Low levels of a Green–Sellin–Zachor potential, bounded by tangent power laws

In the continuum in three dimensions, H = −½∇² + V(r) in atomic units, with V(r) = −(1 + 5/(1 + 0.5(e^(2r) − 1)))/r. A level (n,ℓ) has n radial nodes and angular momentum ℓ. Bound (0,0), (0,1), (1,0), (0,2), (2,0), (1,2), (2,1) and (1,3), with errors relative to each level's binding energy.

Bounds are rounded outwards (lower ones down, upper ones up). Errors and gaps come from the printed numbers.

Here V′ = (1/r + 10/(r(1 + e^(2r))) + 20e^(2r)/(1 + e^(2r))²)/r is positive, and V″ = −2/r³ + 40(r − 1)e^(2r)/(r²(1 + e^(2r))²) − 20/(r³(1 + e^(2r))) − 80e^(4r)/(r(1 + e^(2r))³). If V is a convex function of h(r), each tangent c + a h lies below V and bounds every level from below, by min–max. Concavity gives upper bounds. Any contact radius t is valid. The tables round the best t, and give the tangent's a and c, the level in the potential a h, and the bound that results. Errors are measured from the middle of the node count's intervals, in the last table.

For h = −1/r, rV″ + 2V′ = 40(1 − 2e^(2r)/(1 + e^(2r)))e^(2r)/(1 + e^(2r))² is negative, so V is concave in h. Then a = 1 + 10/(1 + e^(2t)) + 20t e^(2t)/(1 + e^(2t))² and c = 20e^(2t)/(1 + e^(2t))². The Coulomb levels give E ≤ c − 0.5a²/N², with N = n + ℓ + 1. This is best where t³V′ = t(1 + 10/(1 + e^(2t)) + 20t e^(2t)/(1 + e^(2t))²) equals N².
level | N | t | a | c | level of a h | upper | error
(0,0) | 1 | 0.167 | 5.98482 | 4.8631 | −17.9090 | −13.045 | 0.65%
(0,1) | 2 | 0.83 | 4.8260 | 2.6848 | −2.9113 | −0.226 | 62%
(1,0) | 2 | 0.83 | 4.8260 | 2.6848 | −2.9113 | −0.226 | 73%
(0,2) | 3 | 9 | 1.0000 | 3×10⁻⁷ | −0.055556 | −0.05555 | 0.61%
(2,0) | 3 | 9 | 1.000 | 3×10⁻⁷ | −0.0556 | −0.055 | 60%
(1,2) | 4 | 16 | 1.0000 | 3×10⁻¹³ | −0.031250 | −0.03124 | 0.65%
(2,1) | 4 | 16 | 1.000 | 3×10⁻¹³ | −0.03125 | −0.0312 | 34%
(1,3) | 5 | 25 | 1.000000 | 4×10⁻²¹ | −0.02000000 | −0.0199999 | 0.0073%

From below, V ≥ −6/r gives E ≥ −18/N²: −18.0 for (0,0), −4.50 for (0,1), −4.50 for (1,0), −2.00 for (0,2), −2.00 for (2,0), −1.13 for (1,2), −1.13 for (2,1) and −0.720 for (1,3).

A validated node count gives the true levels. They are shown with the gap between the best bounds above, the uncertified mean radius, and the local power 1 + rV″/V′ there:
level | E between | envelope gap | ⟨r⟩ | power
(0,0) | −13.1302 and −13.1301 | 38% | 0.253 | −1.03
(0,1) | −0.5937 and −0.5936 | 720% | 1.21 | −2.01
(1,0) | −0.8503 and −0.8502 | 503% | 1.32 | −2.14
(0,2) | −0.055892 and −0.055891 | 3480% | 10.4 | −1.00
(2,0) | −0.1376 and −0.1375 | 1410% | 5.56 | −1.02
(1,2) | −0.031445 and −0.031444 | 3490% | 20.8 | −1.00
(2,1) | −0.04713 and −0.04712 | 2330% | 15.0 | −1.00
(1,3) | −0.02000137 and −0.02000136 | 3500% | 31.5 | −1.00

Of the seven steps between these levels in order of energy, the envelopes prove (0,0) < (1,0). Concavity in −1/r itself (Baumgartner–Grosse–Martin) puts (1,0) below (0,1) and (2,1) below (1,2), in fact by 0.26 and 0.016.